Frustrating spins 1 on a 7-site fragment of the face-centred cubic lattice

All 7 sites have spin s = 1. H = Σ J Sᵢ·Sⱼ over 10 bonds:
J = 1 on 1–2, 2–4, 3–4, 3–5, 3–7, 4–6, 5–6, 6–7
J = x on 3–6, 4–7
As x rises from 0, bound the first point x* at which the ground state's total spin changes.

Bounds are rounded outwards (lower ones down, upper ones up), and the intercepts and slopes of the states' lines are rounded up. Percentages come from the printed bounds.

Write H = A + xB. For x ≤ 0, Lieb–Mattis applies to the sublattices {1,4,5,7} and {2,3,6}, of spins 4×1 = 4 and 3×1 = 3, so S = 1. Let E be the lowest energy with S = 1, and F that of the other 7 sectors. Certified diagonalization (<0.1 s) gives, at x = 0:
S | multiplets | energy ≥ | slope ⟨B⟩ ≤
0 | 36 | −10.057 | 1.791
1 | 91 | −10.729 | 1.946
2 | 105 | −9.369 | 1.945
3 | 84 | −7.417 | 1.924
4 | 49 | −4.855 | 1.905
The 3 sectors left out have energy ≥ −1.529.

Split B into solvable pieces:
  S₃·S₆ ≥ −1×(1 + 1) = −2
  S₄·S₇ ≥ −1×(1 + 1) = −2
So B ≥ −2 − 2 = −4. By Weyl, F ≥ −10.057 − 4x while E's state at x = 0 gives E ≤ −10.728 + 1.946x, so x* ≥ 0.671/5.946 ≥ 0.112.

E and F are concave, so they lie above their chords and below their states' lines ⟨A⟩ + x⟨B⟩. The spin holds while one of E's lines is under F's chords, and has changed once one of F's lines is under E's chords. A coarse scan first finds the spin changed at x = 1.5, so start there.
x = 1.5: E ≥ −8.837 with line −5.51 − 2.217x, and F ≥ −9.139 (S = 0) with line −5.053 − 2.722x.
  −10.728 + 1.946x minus F's chord is −0.671 at 0 and 1.33 at 1.5, so x* ≥ 1.5×0.671/2.001 ≥ 0.50.
  −5.053 − 2.722x minus E's chord is 5.676 at 0 and −0.299 at 1.5, so x* ≤ 1.5×5.676/5.975 ≤ 1.43.
x = 1: E ≥ −8.831 with line −10.641 + 1.811x, and F ≥ −8.728 (S = 0) with line −9.31 + 0.583x.
  [0, 1] is safe: at worst, at 1, −8.830 < −8.728.
  −10.641 + 1.811x minus F's chord is −0.102 at 1 and 1.2145 at 1.5, so x* ≥ 1 + 0.5×0.102/1.3165 ≥ 1.03.
  −5.053 − 2.722x minus E's chord is 1.056 at 1 and −0.299 at 1.5, so x* ≤ 1 + 0.5×1.056/1.355 ≤ 1.39.
x = 1.2: E ≥ −8.476 with line −10.542 + 1.723x, and F ≥ −8.638 (S = 0) with line −9.044 + 0.34x.
  −10.641 + 1.811x minus F's chord is −0.102 at 1 and 0.1702 at 1.2, so x* ≥ 1 + 0.2×0.102/0.2722 ≥ 1.074.
  −9.31 + 0.583x minus E's chord is 0.104 at 1 and −0.1344 at 1.2, so x* ≤ 1 + 0.2×0.104/0.2384 ≤ 1.088.
x = 1.08: E ≥ −8.6864 with line −10.6109 + 1.782x, and F ≥ −8.6856 (S = 0) with line −9.1954 + 0.4722x.
  [1, 1.08] is safe: at worst, at 1.08, −8.6863 < −8.6856.
  −10.6109 + 1.782x minus F's chord is −0.00074 at 1.08 and 0.1655 at 1.2, so x* ≥ 1.08 + 0.12×0.00074/0.16624 ≥ 1.0805.
  −9.1954 + 0.4722x minus E's chord is 0.000976 at 1.08 and −0.15276 at 1.2, so x* ≤ 1.08 + 0.12×0.000976/0.153736 ≤ 1.0808.

So 1.0805 ≤ x* ≤ 1.0808. The width is 0.028% of the lower end, and Weyl's bound reached 10% of that end. To first order in x, S = 0 would cross at (−10.057 + 10.729)/(1.946 − 1.791) ≈ 4.34. Classical spins start to cant near 1.00. Further diagonalization finds a ground state with S = 0 at x = 1.09, 1.5 and 2; S = 1 at x = 3, 5 and 10.